Free energy of the six-state Potts ferromagnet on the kagome lattice

The infinite kagome lattice has sites A, B and C in each cell (x,y). The bonds are A–B, A–B(−1,0), A–C, A–C(0,−1), B–C, B–C(1,−1) and their translates, where a bare letter means cell 0. Each site has one of the colours a, b, c, d, e, f, and δᵢⱼ is 1 for equal colours and 0 otherwise. The Boltzmann weight has a factor 3^δᵢⱼ for each bond. Z sums these weights on a box of N sites with free boundaries. Bound p = lim (ln Z)/N, which is −βf per site.

Bounds are rounded outwards (lower ones down, upper ones up). Gaps and percentages come from the printed numbers.

Give the states a, b, c, d, e, f independent probabilities (1/50, 1/50, 1/50, 1/50, 1/50, 9/10) on every site. By Gibbs–Bogoliubov, p is at least any state's entropy plus its mean log weight, here 0.4860 + (203/125) ln 3, so p ≥ 2.2701.

Order the sites by y, then x, then letter, and write the weight as a product of one factor W per site, which depends on that site and on a few earlier ones, its shield. Summing over the last site turns its W into a number R(shield), and so on backwards, so each site multiplies Z by between min R and max R. Moving a positive factor from some sites in one W to their translates in another leaves p unchanged, and can make R more even. Each site is numbered 0, and its shield 1, 2, … is the first k of its list.
A: B(−1,0), C(0,−1), C(1,−1), C(−1,0), C(2,−1), C(−2,0), C(3,−1)
B: A, C(1,−1), C(2,−1), C(−1,0), C(3,−1), C(−2,0), C(4,−1)
C: B, A, C(−1,0), C(2,−1), C(−2,0), C(1,−1), C(3,−1)
Shield states are listed up to permuting the colours.

With nothing moved, only the sites that interact with site 0 matter.
A: W = 3^(δ₀₁ + δ₀₂), so R(aa) = 9 + 5 = 14, R(ab) = 2×3 + 4 = 10.
B: W = 3^(δ₀₁ + δ₀₂), so R(aa) = 9 + 5 = 14, R(ab) = 2×3 + 4 = 10.
C: W = 3^(δ₀₁ + δ₀₂), so R(aa) = 9 + 5 = 14, R(ab) = 2×3 + 4 = 10.
Hence 10 × 10 × 10 ≤ e^(3p) ≤ 14 × 14 × 14, and 2.302 ≤ p ≤ 2.640.

At k = 2, move factors from 1,2 of A to 0,2 of B and 1,2 of C to 0,1 of B.
A: W = 3^(δ₀₁ + δ₀₂) · (5/7)^δ₁₂, and R = 45/7 + 5×5/7 = 10 always.
B: W = 3^(δ₀₁ + δ₀₂) · (7/5)^(δ₀₁ + δ₀₂), so R(aa) = 441/25 + 5 = 566/25, R(ab) = 2×21/5 + 4 = 62/5.
C: W = 3^(δ₀₁ + δ₀₂) · (5/7)^δ₁₂, and R = 45/7 + 5×5/7 = 10 always.
Hence 10 × 62/5 × 10 ≤ e^(3p) ≤ 10 × 566/25 × 10, and 2.374 ≤ p ≤ 2.575.

At k = 3, move factors from 1,2 of A to 0,2 of B; 1,3 of A to 0,3 of B; 2,3 of A to 3,0 of C; 1,2 of B to 0,3 of A and 1,2 of C to 0,1 of B.
A: W = 3^(δ₀₁ + δ₀₂) · (5/7)^δ₁₂ · (11/13)^(δ₁₃ + δ₂₃) · (9/5)^δ₀₃, so R(aaa) = 8.285 + 5×0.511 = 10.84, R(aab) = 6.429 + 1.286 + 4×0.714 ≈ 10.57, R(aba) = R(abb) = 4.569 + 2.538 + 4×0.846 ≈ 10.49, R(abc) = 2×3.00 + 1.80 + 3 = 10.80.
B: W = 3^(δ₀₁ + δ₀₂) · (7/5)^(δ₀₁ + δ₀₂) · (13/11)^δ₀₃ · (5/9)^δ₁₂, so R(aaa) = 637/55 + 5×5/9 = 7108/495, R(aab) = 49/5 + 65/99 + 4×5/9 = 2092/165, R(aba) = R(abb) = 273/55 + 21/5 + 4 = 724/55, R(abc) = 2×21/5 + 13/11 + 3 = 692/55.
C: W = 3^(δ₀₁ + δ₀₂) · (13/11)^δ₀₃ · (5/7)^δ₁₂, so R(aaa) = 585/77 + 5×5/7 = 860/77, R(aab) = 45/7 + 65/77 + 4×5/7 = 780/77, R(aba) = R(abb) = 39/11 + 3 + 4 = 116/11, R(abc) = 2×3 + 13/11 + 3 = 112/11.
Hence, rounding outwards, 10.49 × 692/55 × 780/77 ≤ e^(3p) ≤ 10.85 × 7108/495 × 860/77, and 2.399 ≤ p ≤ 2.488.

Next, arbitrary moved factors are optimized for each side separately, the lower one by a local search. The upper bound is then the Markov entropy decomposition, which replaces the entropy per site by that of a site given its shield. Gaps are relative to Δ = p − 2.1580, the gain over uniformly random states, which is 0.263 at the midpoint of the best bounds.
k | shield states | p ≥ | p ≤ | gap/Δ | time
2 | 6 | 2.374 | 2.575 | 76% | 0.2 s
3 | 15 | 2.408 | 2.461 | 20% | 0.3 s
4 | 45 | 2.413 | 2.444 | 12% | 0.5 s
5 | 156 | 2.416 | 2.432 | 6.1% | 1 s
6 | 609 | 2.4193 | 2.4251 | 2.2% | 11 s
7 | 2,628 | 2.4200 | 2.4217 | 0.65% | 8 s

Adding C(1,−1) for A, C(2,−1) for B and C(−1,0) for C at k = 3 divides the gap by 3.8, while adding C(−1,0) for A, C(−1,0) for B and C(2,−1) for C at k = 4 removes 42% of it. The Bethe approximation, 2.3671, lies 20% of Δ below the best lower bound. At k = 5, the upper bound is 2.640 with nothing moved, no better with one-site factors, 2.440 with pairs and 2.432 with triples, as with all factors.

The local distribution that attains the k = 7 upper bound has, uncertified, ⟨δᵢⱼ⟩ = 0.479, against 0.812 in the product state. With the weight 3^(δᵢⱼ) changed to w^(δᵢⱼ), the bounds on p are these.
w | product state ≥ | k = 5 ≥ | k = 5 ≤
3/2 | 1.926 | 1.9533592 | 1.9533686
2 | 2.022 | 2.10967 | 2.11003
5/2 | 2.097 | 2.2639 | 2.2671
3 | 2.270 | 2.416 | 2.432
4 | 2.793 | 2.800 | 2.821
5 | 3.227 | 3.2284 | 3.2321
8 | 4.160 | 4.16017 | 4.16037